Spectral gap of a quantum graph with ten vertices and 17 wires

The wires are AB, AD, AJ, BC, BE, CF, CJ, DE, DF, DG, FH, FI, GH, GI, HI of length 1; EH, IJ of length 2. The Hamiltonian is −d²/dx², with ψ continuous and outgoing slopes that add up to zero at each vertex, so λ₁ = 0. Bound the gap λ₂. Then enclose the next levels.

Bounds are rounded outwards (lower ones down, upper ones up). Percentages and ratios come from the printed bounds.

No single cut disconnects the graph, so rearrangement compares it with a ring of the same length 19: λ₂ ≥ 4π²/361 ≥ 0.109.

From above, take ψ linear on each wire, with A = 10, B = 11, C = 8, D = 0, E = 3, F = −4, G = −10, H = −10, I = −9, J = 10.

wire | ℓ | ∫ψ′² | ∫ψ | ∫ψ²
AB | 1 | 1 | 21/2 | 331/3
AD | 1 | 100 | 5 | 100/3
AJ | 1 | 0 | 10 | 100
BC | 1 | 9 | 19/2 | 91
BE | 1 | 64 | 7 | 163/3
CF | 1 | 144 | 2 | 16
CJ | 1 | 4 | 9 | 244/3
DE | 1 | 9 | 3/2 | 3
DF | 1 | 16 | −2 | 16/3
DG | 1 | 100 | −5 | 100/3
EH | 2 | 169/2 | −7 | 158/3
FH | 1 | 36 | −7 | 52
FI | 1 | 25 | −13/2 | 133/3
GH | 1 | 0 | −10 | 100
GI | 1 | 1 | −19/2 | 271/3
HI | 1 | 1 | −19/2 | 271/3
IJ | 2 | 361/2 | 1 | 182/3
all | 19 | 775 | −1 | 3055/3

With its mean removed, λ₂ ≤ 775/(3055/3 − (−1)²/19) = 44175/58042 ≤ 0.7611.

On all such functions, ∫ψ′² − 0.75∫ψ² has the diagonal (2.25, 2.25, 2.25, 3, 1.5, 3, 2.25, 2.25, 2.25, 1.5) and the off-diagonals −1.125 for ℓ = 1 and −0.75 for ℓ = 2. Of its pivots 2.25, 1.69, 1.50, 2.16, −0.946, 4.16, 2.32, 2.74, 1.02, 0.089, one is negative, so these functions' gap exceeds 0.75. The rest of a general ψ vanishes at the vertices, adds its energy without a cross term, and costs at least π²/4. By Cauchy–Schwarz, 1/λ₂ ≤ 1/0.75 + 4/π², so λ₂ ≥ 0.5751. Dividing the wires into equal elements, the same two arguments give:

length | nodes | lower | upper | width/upper | time
1 | 12 | 0.699 | 0.754 | 7.3% | 2 ms
1/2 | 31 | 0.707 | 0.721 | 1.9% | 2 ms
1/4 | 69 | 0.7095 | 0.7128 | 0.46% | 4 ms
1/8 | 145 | 0.70999 | 0.71080 | 0.11% | 10 ms

On a wire of length ℓ, a solution of energy k² is fixed by its end values, which allows an exact count. The number of levels below k² is Σ⌊kℓ/π⌋ plus the number of negative Gaussian pivots of the vertex matrix with diagonal Σ cot kℓ and off-diagonals −1/sin kℓ.

Here every kℓ is below π, so only the pivots count.

k | pivots, A to J | count
0.84269 | 2.67, 2.00, 1.78, 2.56, −1.27, 4.60, 2.72, 3.24, 1.03, 0.00018 | 1
0.8427 | 2.67, 2.00, 1.78, 2.56, −1.27, 4.60, 2.72, 3.24, 1.03, −3.4×10⁻⁵ | 2

The count alone gives 0.710126 ≤ λ₂ ≤ 0.710144, and its lower bound is 6.5 times the first one.

The same count encloses the next levels, here beside Friedlander's lower bound (nπ/38)² and the levels ((n − 1)π/19)² of an interval, which are no bound in general.

n | Friedlander | interval | lower | upper
3 | 0.0615 | 0.109 | 0.9040 | 0.9041
4 | 0.109 | 0.246 | 1.615 | 1.617
5 | 0.170 | 0.437 | 1.735 | 1.736
6 | 0.246 | 0.683 | 2.467 | 2.468
7 | 0.334 | 0.984 | 2.467 | 2.468
8 | 0.437 | 1.34 | 2.939 | 2.940
9 | 0.553 | 1.75 | 4.420 | 4.422
10 | 0.683 | 2.21 | 4.829 | 4.830
11 | 0.827 | 2.73 | 5.424 | 5.425
12 | 0.984 | 3.31 | 6.870 | 6.872